Checking a proposed bound for a compass model in a field on a triangle with three tails

Each site has a spin ½ with Pauli matrices X, Y, Z, and a string is a product of these. A bound on the lowest eigenvalue E₀ is claimed by adding the numbered lines. Is the proof sound, and is the claim true?
  (a) H = −4Z₁Z₂ − 4X₁X₃ − 3Y₁Y₄ − 4Y₂Y₃ − 3X₂X₅ − 3Z₃Z₆ − Z₁ − Z₂ − Z₃ − Z₄ − Z₅ − Z₆
    (1) −Z₂ − 4Y₂Y₃ − 3X₂X₅ ≥ −√26, as these anticommute
    (2) −Z₁ − 4Z₁Z₂ − 4X₁X₃ − 3Y₁Y₄ ≥ −√42, as these anticommute
    (3) −Z₃ ≥ −1
    (4) −Z₄ ≥ −1
    (5) −Z₅ ≥ −1
    (6) −Z₆ ≥ −1
    (7) −3Z₃Z₆ ≥ −3
    Claim: E₀ ≥ −7 − √26 − √42
  (b) H = −2Y₁Y₂ − 2Z₁Z₃ − 2X₁X₄ − 2X₂X₃ − 2Z₂Z₅ − 2Y₃Y₆ − X₁ − X₂ − X₃ − X₄ − X₅ − X₆
    (1) −2X₁X₄ − X₁ − X₄ ≥ −2, as the strings commute, and their product keeps the three terms from all being negative
    (2) −X₂ ≥ −1
    (3) −2Y₁Y₂ − 2X₂X₃ − 2Z₂Z₅ ≥ −2√3, as these anticommute
    (4) −X₃ − 2Z₁Z₃ − 2Y₃Y₆ ≥ −3, as these anticommute
    (5) −X₅ ≥ −1
    (6) −X₆ ≥ −1
    Claim: E₀ ≥ −8 − 2√3

Proved bounds are rounded outwards (lower ones down, upper ones up). Percentages come from the rounded numbers as printed.

(a) Line by line:
(1) (−Z₂ − 4Y₂Y₃ − 3X₂X₅)² = 26, so the minimum is −√26.
(2) Z₁ and Z₁Z₂ commute, and leave the cross term 2(−Z₁)(−4Z₁Z₂) = 8Z₂. The square is 42 + 8Z₂, so the minimum is −5√2, not −√42.
(3) (−Z₃)² = 1, so the minimum is −1.
(4) (−Z₄)² = 1, so the minimum is −1.
(5) (−Z₅)² = 1, so the minimum is −1.
(6) (−Z₆)² = 1, so the minimum is −1.
(7) (−3Z₃Z₆)² = 9, so the minimum is −3.
The left sides add up to H. With line (2) corrected, the argument proves only E₀ ≥ −√26 − 5√2 − 1 − 1 − 1 − 1 − 3 = −7 − 5√2 − √26 ≥ −19.1701, against the claimed −7 − √26 − √42 ≈ −18.5798.

For an upper bound, start from the state with Z₁ = Z₂ = Z₃ = Z₄ = Z₅ = Z₆ = 1. With c = cos θ and s = sin θ, U = exp(iθG/2) has U†PU = cP + i·sPG if P anticommutes with G. Apply U in turn for
  G = X₁Y₃, c₁ = 12/13, s₁ = −5/13
  G = Y₂X₃, c₂ = 12/13, s₂ = 5/13
  G = X₁Y₄, c₃ = 15/17, s₃ = 8/17
  G = X₂Y₅, c₄ = 12/13, s₄ = −5/13
Only products of the fixed strings have nonzero means in the starting state, so ⟨Z₁Z₂⟩ = c₁c₂c₃c₄ = 25920/37349, ⟨X₁X₃⟩ = −s₁ = 5/13, ⟨Y₁Y₄⟩ = c₁s₃ = 96/221, ⟨Y₂Y₃⟩ = c₁s₂c₄ = 720/2197, ⟨X₂X₅⟩ = −s₄ = 5/13, ⟨Z₃Z₆⟩ = ⟨Z₃⟩ = c₁c₂ = 144/169, ⟨Z₁⟩ = c₁c₃ = 180/221, ⟨Z₂⟩ = c₂c₄ = 144/169, ⟨Z₄⟩ = c₃ = 15/17, ⟨Z₅⟩ = c₄ = 12/13, ⟨Z₆⟩ = 1. This gives ⟨H⟩ = −4·(25920/37349) − 4·(5/13) − 3·(96/221) − 4·(720/2197) − 3·(5/13) − 3·(144/169) − 180/221 − 144/169 − 144/169 − 15/17 − 12/13 − 1 ≤ −15.9625. That does not contradict the claim.

On any set of mutually anticommuting strings P, Σ⟨P⟩² ≤ 1, because the operator Σ⟨P⟩P has the mean Σ⟨P⟩² and squares to that same number. These inequalities can be added with weights. The weighted sets
  1 × {X₁X₃, Y₂Y₃, Z₃}
  2 × {Z₁Z₂, X₁X₃, Y₁Y₄}
  1 × {X₁X₃, Y₁Y₄, Z₁}
  1 × {Y₁Y₄, Z₄}
  2 × {Z₁Z₂, Y₂Y₃, X₂X₅}
  1 × {Y₂Y₃, X₂X₅, Z₂}
  1 × {X₂X₅, Z₅}
  1 × {Z₆}
  3 × {X₁X₃, Y₂Y₃, Z₃Z₆}
add up to 4⟨Z₁Z₂⟩² + 7⟨X₁X₃⟩² + 4⟨Y₁Y₄⟩² + 7⟨Y₂Y₃⟩² + 4⟨X₂X₅⟩² + 3⟨Z₃Z₆⟩² + ⟨Z₁⟩² + ⟨Z₂⟩² + ⟨Z₃⟩² + ⟨Z₄⟩² + ⟨Z₅⟩² + ⟨Z₆⟩² ≤ 13. By Cauchy–Schwarz, with each squared coupling divided by its coefficient in that sum,
  ⟨H⟩² ≤ 13·(16/4 + 16/7 + 9/4 + 16/7 + 9/4 + 9/3 + 1 + 1 + 1 + 1 + 1 + 1) = 4017/14,
so E₀ ≥ −16.9390. The claim is true, though its proof was not sound.

Hence −16.9390 ≤ E₀ ≤ −15.9625, a gap of 6.1% of the trial energy's depth below the spectrum's mean (at 0). Numerically (uncertified) E₀ ≈ −16.1596, so the lower bound has 80% of the slack.

(b) Line by line:
(1) (−X₁X₄)(−X₁) = X₄, so when the first two terms are negative the third is negative too. The least value is −4, not −2.
(2) (−X₂)² = 1, so the minimum is −1.
(3) (−2Y₁Y₂ − 2X₂X₃ − 2Z₂Z₅)² = 12, so the minimum is −2√3.
(4) (−X₃ − 2Z₁Z₃ − 2Y₃Y₆)² = 9, so the minimum is −3.
(5) (−X₅)² = 1, so the minimum is −1.
(6) (−X₆)² = 1, so the minimum is −1.
The left sides add up to H. With line (1) corrected, the argument proves only E₀ ≥ −4 − 1 − 2√3 − 3 − 1 − 1 = −10 − 2√3 ≥ −13.4642, against the claimed −8 − 2√3 ≈ −11.4641.

For an upper bound, start from the state with X₁ = X₂ = X₃ = X₄ = X₅ = X₆ = 1. Apply U in turn for
  G = Y₂Z₅, c₁ = 15/17, s₁ = 8/17
  G = Z₃Y₆, c₂ = 15/17, s₂ = −8/17
  G = Z₁Y₂, c₃ = 24/25, s₃ = −7/25
  G = Y₁Z₃, c₄ = 24/25, s₄ = 7/25
Then ⟨Y₁Y₂⟩ = −s₃ = 7/25, ⟨Z₁Z₃⟩ = c₃s₄ = 168/625, ⟨X₁X₄⟩ = ⟨X₁⟩ = c₃c₄ = 576/625, ⟨X₂X₃⟩ = c₁c₂c₃c₄ = 5184/7225, ⟨Z₂Z₅⟩ = s₁c₃ = 192/425, ⟨Y₃Y₆⟩ = −s₂c₄ = 192/425, ⟨X₂⟩ = c₁c₃ = 72/85, ⟨X₃⟩ = c₂c₄ = 72/85, ⟨X₄⟩ = 1, ⟨X₅⟩ = c₁ = 15/17, ⟨X₆⟩ = c₂ = 15/17. This gives ⟨H⟩ = −2·(7/25) − 2·(168/625) − 2·(576/625) − 2·(5184/7225) − 2·(192/425) − 2·(192/425) − 576/625 − 72/85 − 72/85 − 1 − 15/17 − 15/17 ≤ −11.5632. That is below the claimed bound, so the claim is false.

Hence −13.4642 ≤ E₀ ≤ −11.5632, a gap of 16% of the trial energy's depth below the spectrum's mean (at 0). Numerically E₀ ≈ −11.5986, so the lower bound has 98% of the slack.